Quantum free energy of scalar vibrations on the maple-leaf lattice at T = 1/8

The infinite maple-leaf lattice has sites A to F in each cell (r₁,r₂). The bonds are A–B, A–C, A–D, A–E(0,−1), A–F(0,−1), B–C, B–D(−1,0), B–E(−1,0), B–F(0,−1), C–D, C–E(−1,0), C–F, D–E, D–F, E–F and their translates, where a bare letter means cell 0. Each site has one displacement u, with mass 1. Bonds have energy ½κ(u − u′)², with κ = 1 on every bond. With ħ and Boltzmann's constant 1, bound W, the excess of the quantum over the classical free energy per mode.

Bounds are rounded outwards (lower ones down, upper ones up), and the gaps between them come from the printed numbers.

W is the mean of g = T ln(sinh y/y), y = 4√x, over the eigenvalues x = ω² of D, the matrix of force constants. As a sum of T ln(1 + x/ν²) over Matsubara frequencies ν, g(x) has derivatives of alternating sign. The largest absolute row sum of D is 10, so x ≤ 10.

Summing the squares in a row of Dᵏ gives the diagonal of D²ᵏ.
D²: 5² + 5×1² = 30; D⁴: 30² + 2×9² + 3×8² + 3×2² + 6×1² = 1272.

For k = 0, 1, …, the moments mₖ = ⟨xᵏ⟩ begin 1, 5, 30, 192, 1272, 8620, 59382, 414258. The means of (10 − x)xᵏ begin 5, 20, 108, 648, 4100, 26818.

A Gauss, Radau or Lobatto rule replaces the spectrum by a few weighted nodes with the same moments up to order K, fixing none, one or both ends of x's range as nodes. The others are the roots of a polynomial that is orthogonal under the weight which vanishes at those ends. The rule integrates a Hermite interpolant of g, whose remainder has one sign, so rules with a node at 0 give lower bounds and the others upper bounds.
K = 1: Lobatto gives (1/2) g(0) + (1/2) g(10), so W ≥ 0.588.
   Gauss gives g(5), so W ≤ 0.758.
K = 2: Radau gives (1/6) g(0) + (5/6) g(6), so W ≥ 0.710.
   Radau gives (5/6) g(4) + (1/6) g(10) ≈ 0.545 + 0.196, so W ≤ 0.741.
K = 3: Lobatto gives (7/54) g(0) + (500/621) g(27/5) + (3/46) g(10) ≈ 0 + 0.641 + 0.077, so W ≥ 0.718.
   Gauss, from the roots of 5x² − 42x + 60, gives 0.3316 g((21 − √141)/5) + 0.6684 g((21 + √141)/5) ≈ 0.125 + 0.605, so W ≤ 0.730.
K = 4: Radau, from the roots of 5x² − 50x + 108, gives (2/27) g(0) + 0.362532 g((25 − √85)/5) + 0.5633937 g((25 + √85)/5) ≈ 0 + 0.20175 + 0.52277, so W ≥ 0.7245.
   Radau, from the roots of 35x² − 270x + 324, gives 0.275953 g((135 − 9√85)/35) + 0.702695 g((135 + 9√85)/35) + (6/281) g(10) ≈ 0.08965 + 0.61383 + 0.02514, so W ≤ 0.7287.
K = 5: Lobatto, from the roots of 81x² − 751x + 1431, gives 0.061705 g(0) + 0.31052 g(2.6803) + 0.61902 g(6.5913) + 0.0087580 g(10) ≈ 0 + 0.1543 + 0.5608 + 0.0103, so W ≥ 0.7254.
   Gauss, from the roots of 24x³ − 299x² + 1014x − 708, gives 0.178537 g(0.93826) + 0.372478 g(4.4421) + 0.448985 g(7.0779) ≈ 0.0408 + 0.2610 + 0.4256, so W ≤ 0.7274.
K = 6: Radau, from the roots of 354x³ − 4929x² + 20144x − 21648, gives 0.03834072 g(0) + 0.199768 g(1.68597) + 0.3803567 g(5.03758) + 0.3815349 g(7.20018) ≈ 0 + 0.07125 + 0.28954 + 0.36564, so W ≥ 0.72643.
   Radau, from the roots of 1766x³ − 20791x² + 65276x − 40892, gives 0.159725 g(0.830758) + 0.32905 g(4.0357) + 0.508445 g(6.90652) + 0.002778 g(10) ≈ 0.033111 + 0.216292 + 0.474534 + 0.003271, so W ≤ 0.72721.

Gaps are relative to the last row's midpoint, W ≈ 0.727, and some odd K are skipped.
K | W ≥ | W ≤ | gap/W
6 | 0.72643 | 0.72721 | 0.11%
7 | 0.72658 | 0.72699 | 0.056%
8 | 0.72675 | 0.72695 | 0.028%
10 | 0.726826 | 0.726875 | 0.0067%
12 | 0.726843 | 0.726857 | 0.0019%
14 | 0.7268486 | 0.7268522 | 0.00050%
16 | 0.72684968 | 0.72685065 | 0.00013%
17 | 0.72684982 | 0.72685036 | 7.4×10⁻⁵%
These rules and 20 exact moments took 0.1 s. The Wigner–Kirkwood series begins 5/3 − 16/3 + 32768/945 − 434176/1575 ≈ −244.7, with growing terms. At K = 8, knowing only x ≤ 20 gives W ≤ 0.72697, and having no ceiling W ≤ 0.72699, which multiply the gap by 1.1 and 1.2.

Doubling the mass of every F changes the moments to 1, 55/12, 625/24, 7687/48, 98593/96, …, and K = 17 then gives 0.68206963 ≤ W′ ≤ 0.68207020. The reduced isotopic partition-function ratio r per F has ln r = 6(W − W′)/T, so 2.149421 ≤ ln r ≤ 2.149476, where Bigeleisen and Mayer's first-order formula gives 6.67.